A moment hierarchy for spins 1/2 on a polyhedron of 8 quadrilaterals, 4 pentagons and 4 hexagons

All 24 sites have spin s = 1/2. H = Σ J Sᵢ·Sⱼ over 38 bonds:
J = 1 on the path 1–2–…–24, 1–13, 1–24, 2–12, 3–23, 4–8, 4–10, 5–23, 6–20, 7–19, 9–15, 9–17, 11–14, 16–22, 16–24, 18–21
It has 1.7×10⁷ states and 8 site symmetries. Enclose its ground-state energy E₀.

Bounds are rounded outwards (lower ones down, upper ones up). Gaps and percentages come from the printed bounds.

Luttinger–Tisza. As a matrix, J + diag(μ) ⪰ 0 for μ = 2.59 on {1,2,6,7,11,14,18,21}, 2.55 on {3,5,8,10,15,17,22,24}, 3.61 on {4,9,16,23} and 2.95 on {12,13,19,20}. Then H + ½Σ μSᵢ² is a sum of squares, and E₀ ≥ −½Σ μ s(s+1) = −½(8×2.59×0.75 + 8×2.55×0.75 + 4×3.61×0.75 + 4×2.95×0.75) ≥ −25.260. With s² instead, unentangled states have ⟨H⟩ ≥ −8.420.

Or split H into solvable pieces and their symmetry images, and add up the minima. S(A) sums the spins on the sites A:
  0.5 S₄·S(3,5,8,10) ≥ −0.5×(1/2)×(2 + 1) = −0.75; likewise S₉·S(8,10,15,17), S₁₆·S(15,17,22,24) and S₂₃·S(3,5,22,24)
  0.5 S₁·S(2,13,24) ≥ −0.5×(1/2)×(3/2 + 1) = −0.625 [8 images]
  0.5 S₃·S(2,4,23) ≥ −0.5×(1/2)×(3/2 + 1) = −0.625 [8 images]
  0.5 S₁₂·S(2,11,13) ≥ −0.5×(1/2)×(3/2 + 1) = −0.625; likewise S₁₃·S(1,12,14), S₁₉·S(7,18,20) and S₂₀·S(6,19,21)
Pairs in several pieces get their full J: 2×0.5 = 1 on 1–2, 1–13, 1–24, 3–4, 3–23, 12–13 (and pairs equivalent by symmetry). So E₀ ≥ −4×0.75 − 8×0.625 − 8×0.625 − 4×0.625 = −15.5. Luttinger–Tisza's optimum would make 0.5 S₄·S(3,5,8,10) ≈ −1.35, below its minimum.

Singlets on 1–24, 2–3, 4–10, 5–23, 6–20, 7–19, 8–9, 11–14, 12–13, 15–16, 17–18, 21–22 give E₀ ≤ −12×0.75 = −9.

Matrix-product states of spin 0 keeping 10, 30, 100 and 300 multiplets (9 s) certify E₀ ≤ −12.930, −13.061, −13.070 and −13.070. From below, minimize ⟨H⟩ over moments that obey ⟨O†O⟩ ≥ 0 for O in a growing span of operators, and two commutator conditions that any ground state meets. Quadratics are Sᵢ·Sⱼ, Sᵢ×Sⱼ and the symmetric traceless tensors SᵢᵃSⱼᵇ. Gaps are relative to the best trial energy, −13.070:
  the identity and the 24 spins, which is Luttinger–Tisza with the best μ (43 moments, <0.1 s): E₀ ≥ −25.201, gap 93%
  + quadratics on the 38 bonds (302 moments, 0.2 s): E₀ ≥ −14.246, gap 9.0%
  + quadratics on 106 pairs within distance 2 (1701 moments, 4 s): E₀ ≥ −13.935, gap 6.6%
  + ⟨[H, Sᵢ·Sⱼ×Sₖ]⟩ = 0 on connected sites (1701 moments, 3 s): E₀ ≥ −13.922, gap 6.5%
  + ⟨[O†, [H, O]]⟩ ≥ 0 on bonds (1701 moments, 3 s): E₀ ≥ −13.782, gap 5.4%
So −0.5743 ≤ E₀/24 ≤ −0.5445. Entanglement gains at least −8.42 + 13.07 = 4.65, and the enclosure's width, 0.712, is 15% of that.

The quadratics gain 11.266 in reaching −13.935. That bound falls to −14.005 (under 1% of the gain lost) without Sᵢ·Sⱼ, falls to −14.369 (4% of the gain lost) without Sᵢ×Sⱼ and falls to −13.949 (under 1% of the gain lost) without the tensors.

Uncertified mean ⟨Sᵢ·Sⱼ⟩ in the last relaxation (trial state in brackets), for 66 of the 276 pairs:
  distance 1: −0.339 (−0.283) on 4 pairs like 1–2, −0.397 (−0.390) on 8 pairs like 1–13, −0.384 (−0.394) on 8 pairs like 1–24, −0.377 (−0.396) on 8 pairs like 3–4, −0.297 (−0.221) on 8 pairs like 3–23, −0.394 (−0.368) on 2 pairs like 12–13
  distance 2: 0.091 (0.099) on 8 pairs like 1–3
  distance 3: −0.041 (−0.054) on 8 pairs like 1–4
  distance 4: 0.025 (0.017) on 8 pairs like 1–6
  distance 5: 0.006 (0.004) on 4 pairs like 1–7
The pieces' gap of 19% arises as the trial state's unrounded correlations give 0.5 S₄·S(3,5,8,10) ≈ −0.62 against −0.75, 0.5 S₁·S(2,13,24) ≈ −0.53 against −0.625, 0.5 S₃·S(2,4,23) ≈ −0.51 against −0.625 and 0.5 S₁₂·S(2,11,13) ≈ −0.57 against −0.625.

With ⟨H⟩ at most the trial energy, quadratics and commutators certify that in any ground state ⟨Sᵢ·Sⱼ⟩, averaged over the 8 pairs like 3–23, is in [−0.432, −0.081], out of [−0.75, 0.25]. Likewise S(S+1) ≤ 10.4, so the total spin is at most 2.